Ground-state phase diagram of the Ising model on the checkerboard lattice

The infinite checkerboard lattice consists of the integer points (x, y) with x + y odd, with metric R² = x² + y². Only symmetries that also keep the grid of points with x and y both even count. Each site has a spin σ = ±1, and H = Σ J σᵢσⱼ, counting each pair once, with couplings labelled by symmetry class.

class | R² | example | pairs per site
1 | 2 | (1,0) to (0,1) | 2
2 | 4 | (−1,0) to (1,0) | 1
2′ | 4 | (0,1) to (2,1) | 1
3 | 8 | (−1,0) to (1,2) | 2

Bound the ground-state energy per site, E₀, for all real J₁, J₂, J₂′ and J₃.

With spatial averages C = ⟨σᵢσⱼ⟩, the energy per site is E = 2J₁C₁ + J₂C₂ + J₂′C₂′ + 2J₃C₃. An inequality that holds in every state of a small cluster can be averaged over all the cluster's symmetry images. That makes it a linear constraint on these moments in any configuration, periodic or not. Below, a, b, c, … are the values on a cluster's sites, in order, and brackets give the classes of their pairs.

On the straight row a (0,−1), b (1,0), c (2,1) [ab, bc in class 1; ac in 3], ⟨(a−b+c)²⟩ = 3 − 4C₁ + 2C₃ ≥ 1, as the sum is odd, so L₁ = 1 − 2C₁ + C₃ ≥ 0.
On the right triangle a (1,0), b (0,1), c (2,1) [ab, ac in 1; bc in 2′], (b+c−a)² ≥ 1 gives L₂ = 1 − 2C₁ + C₂′ ≥ 0.
On (−1,0), (1,0), (0,1) [ac, bc in 1; ab in 2], (a+b−c)² ≥ 1 gives L₃ = 1 − 2C₁ + C₂ ≥ 0.
On (−1,0), (1,0), (1,2) [ab in 2; bc in 2′; ac in 3], (a−b+c)² ≥ 1 gives L₄ = 1 − C₂ − C₂′ + C₃ ≥ 0.
On the sites of L₄, (b+c−a)² ≥ 1 gives L₅ = 1 − C₂ + C₂′ − C₃ ≥ 0.
On the sites of L₄, (a+b−c)² ≥ 1 gives L₆ = 1 + C₂ − C₂′ − C₃ ≥ 0.
On the sites of L₁, (a+b+c)² ≥ 1 gives L₇ = 1 + 2C₁ + C₃ ≥ 0.
On the sites of L₂, (a+b+c)² ≥ 1 gives L₈ = 1 + 2C₁ + C₂′ ≥ 0.
On the sites of L₃, (a+b+c)² ≥ 1 gives L₉ = 1 + 2C₁ + C₂ ≥ 0.
On the centred square a (0,−1), b (2,−1), c (1,0), d (0,1), e (2,1) [ac, bc, cd, ce in 1; ad, be in 2; ab, de in 2′; ae, bd in 3], ⟨(a+b−c+d+e)²⟩ = 5 − 8C₁ + 4C₂ + 4C₂′ + 4C₃ ≥ 1, so L₁₀ = 1 − 2C₁ + C₂ + C₂′ + C₃ ≥ 0.
On the sites of L₁₀, ⟨(a+b+c+d+e)²⟩ = 5 + 8C₁ + 4C₂ + 4C₂′ + 4C₃ ≥ 1, so L₁₁ = 1 + 2C₁ + C₂ + C₂′ + C₃ ≥ 0.

These enclose a polytope with 7 vertices. As E is linear, its least value at a vertex bounds E₀ from below.

vertex | k with Lₖ = 0 | C₁ | C₂ | C₂′ | C₃ | E
I | 1, 2, 3, 4, 5, 6 | 1 | 1 | 1 | 1 | 2J₁ + J₂ + J₂′ + 2J₃
II | 4, 5, 6, 7, 8, 9 | −1 | 1 | 1 | 1 | J₂ + J₂′ + 2J₃ − 2J₁
III | 2, 3, 5, 6, 8, 9, 10, 11 | 0 | −1 | −1 | 1 | 2J₃ − J₂ − J₂′
IV | 1, 2, 3, 10 | 1/2 | 0 | 0 | 0 | J₁
V | 1, 2, 4, 5, 7, 8, 10, 11 | 0 | 1 | −1 | −1 | J₂ − J₂′ − 2J₃
VI | 1, 3, 4, 6, 7, 9, 10, 11 | 0 | −1 | 1 | −1 | J₂′ − J₂ − 2J₃
VII | 7, 8, 9, 11 | −1/2 | 0 | 0 | 0 | −J₁

Periodic structures realize these:
I: σ = +1 everywhere.
II: σ = −1 only where x ≡ 0 mod 2 (2-site cell).
III: σ = −1 only where x − y ≡ 1 mod 4 (4-site √2×√2 cell).
IV: σ = −1 only where x − y ≡ 1, 3 mod 8 (8-site cell).
V: σ = −1 only at (1,0), (3,0), (0,1), (0,3), with periods (4,0), (0,4) (8-site 2×2 cell).
VI: σ = −1 only at (1,0), (0,1), (2,1), (1,2), with periods (4,0), (0,4) (8-site 2×2 cell).
VII: σ = −1 only where 3x + y ≡ 1, 3 mod 8 (8-site cell).

As all 7 are realized, the bound is always exact. A realized vertex is a ground state wherever no adjacent vertex (in brackets) is lower, for example:
V: J₁ + J₂′ + 2J₃ ≥ 0 (I), J₂′ + 2J₃ ≥ J₁ (II), 2J₃ ≥ J₂ (III), J₁ + J₂′ + 2J₃ ≥ J₂ (IV), J₂′ ≥ J₂ (VI), J₂′ + 2J₃ ≥ J₁ + J₂ (VII).
VI: J₁ + J₂ + 2J₃ ≥ 0 (I), J₂ + 2J₃ ≥ J₁ (II), 2J₃ ≥ J₂′ (III), J₁ + J₂ + 2J₃ ≥ J₂′ (IV), J₂ ≥ J₂′ (V), J₂ + 2J₃ ≥ J₁ + J₂′ (VII).
VII: J₂ + J₂′ + 2J₃ ≥ J₁ (II), J₁ + 2J₃ ≥ J₂ + J₂′ (III), J₁ + J₂ ≥ J₂′ + 2J₃ (V), J₁ + J₂′ ≥ J₂ + 2J₃ (VI).

The last table starts from the box in which each moment has its own range, and admits the Lₖ by cluster size. It counts the region's vertices and those that a structure realizes. The searches whose results were kept took 0.5 s.

inequalities | vertices | realized | relative volume
none | 16 | 2 | 9.60
up to 3 sites | 6 | 5 | 1.20
up to 5 sites | 7 | 7 | 1.00